Two-photon Rabi model with a Stark term and a Kerr term: lowest level of a sector

A doublet (σz = ±1, σ₊ = σ₋† = |↑⟩⟨↓|) couples to an untruncated oscillator a. In units of a's quantum,
H = a†a + 0.1σz + 0.25σz a†a + 0.5a†²a² + 0.6(a² + a†²)(σ₊ + σ₋).
Enclose the lowest energy E among the states that H connects to |0,↓⟩ (no quanta).

Bounds are rounded outwards (lower ones down, upper ones up). Gaps, misses and percentage errors come from the printed numbers.

a²σ₊ annihilates |0,↓⟩, and a†²σ₊ and a†²σ₋ alternately generate |0,↓⟩, |2,↑⟩, |4,↓⟩, |6,↑⟩, |8,↓⟩, …. In this chain d(n) = ⟨n|H|n⟩ and β(n) = ⟨n−1|H|n⟩², counting sites from 0.
|4j,↓⟩: d(2j) = 4j − 0.1 − 0.25(4j) + 0.5(4j)(4j−1) = 8j² + j − 0.1, β(2j) = 0.36(4j)(4j−1).
|4j+2,↑⟩: d(2j+1) = (4j+2) + 0.1 + 0.25(4j+2) + 0.5(4j+2)(4j+1) = 8j² + 11j + 3.6, β(2j+1) = 0.36(4j+2)(4j+1).
Thus d = −0.1, 3.6, 8.9, 22.6, 33.9, 57.6, 74.9, 108.6, … and β = 0, 0.72, 4.32, 10.8, 20.16, 32.4, 47.52, 65.52, ….

For any weight q > 0, a link can lower the energy by at most qψ(n)² + (β/q)ψ(n−1)², by a completed square. So H ≥ diag R, with R(n) = d(n) − q(n) − β(n+1)/q(n+1) and q(0) = 0. The weights q(2j) = 1.6(4j) and q(2j+1) = 1.6(4j+2) give
R(2j) = 8j² + j − 0.1 − 1.6(4j) − 0.225(4j+1) = 8j² − 6.3j − 0.325,
R(2j+1) = 8j² + 11j + 3.6 − 1.6(4j+2) − 0.225(4j+3) = 8j² + 3.7j − 0.275.
So R = −0.325, −0.275, 1.375, 11.425, 19.075, … and E ≥ R(0) = −0.325.

Now keep sites 0 to 3 exact. For the tail, q(2j) = 2(4j) and q(2j+1) = 2(4j+2) give
R(2j) = 8j² + j − 0.1 − 2(4j) − 0.18(4j+1) = 8j² − 7.72j − 0.28,
R(2j+1) = 8j² + 11j + 3.6 − 2(4j+2) − 0.18(4j+3) = 8j² + 2.28j − 0.94.
Beyond site 3, R(n) ≥ R(4) = 16.28 ≥ x = −0.311, so there the pivots of H − x, eliminated inwards by p(n) = d(n) − x − β(n+1)/p(n+1), are at least q(n). From q(4) = 16, rounding down:
p(3): 22.911 − 20.16/16 → 21.651
p(2): 9.211 − 10.8/21.651 → 8.7121
p(1): 3.911 − 4.32/8.7121 → 3.4151
p(0): 0.211 − 0.72/3.4151 → 0.0001
All are positive, so E ≥ −0.311. The state ψ = (100, −25, 6, −1) has Σψ² = 10662 and Σdψ² = −1000 + 2250 + 320.4 + 22.6 = 1593, and the links subtract 2(2500√0.72 + 150√4.32 + 6√10.8) ≥ 4905.6, so ⟨H⟩ ≤ (1593 − 4905.6)/10662 ≤ −0.3106.

The coupling lowers the level by S = d(0) − E ≈ 0.211. Each row is a separate certificate, whose pivots keep more digits than the worked ones.
last site kept | lower (pivots) | upper (chain cut there) | gap/S | time
1 | −0.314 | −0.285 | 0.14 | 3 ms
2 | −0.3123 | −0.3092 | 0.015 | 3 ms
3 | −0.310837 | −0.310746 | 4.3e-4 | 4 ms
4 | −0.3107892 | −0.3107871 | 1.0e-5 | 3 ms
5 | −0.310787829 | −0.310787803 | 1.2e-7 | 4 ms

The bound −0.325 misses by 6.7% of S, of which 66% is ⟨R⟩ − R(0) and 34% the dropped squares. Uncertified, ⟨a†a⟩ ≈ 0.129 and ⟨σz⟩ ≈ −0.884.

Second-order perturbation theory about site 0 gives −0.1 − 0.72/3.7 ≈ −0.2946, which is too high by 7.7% of S. Fourth order adds (0.72/3.7²)(0.72/3.7 − 4.32/9) ≈ −0.0150, and the sum, −0.3096, is too high by 0.56% of S. Without the odd links (rotating-wave approximation) the lowest level is the unpaired |0,↓⟩, at −0.1, which is too high by 100% of S.

With the couplings scaled by λ, new round weights, and the miss and S taken from each row's upper bound:
λ | bound from the least R | E | its miss/S
0.25 | −0.11500 | [−0.11223, −0.11222] | 23%
0.5 | −0.15625 | [−0.14961, −0.14960] | 13%
1.5 | −0.748 | [−0.628, −0.627] | 23%
2 | −2.26 | [−1.19, −1.18] | 100%
3 | −6.26 | [−3.46, −3.45] | 84%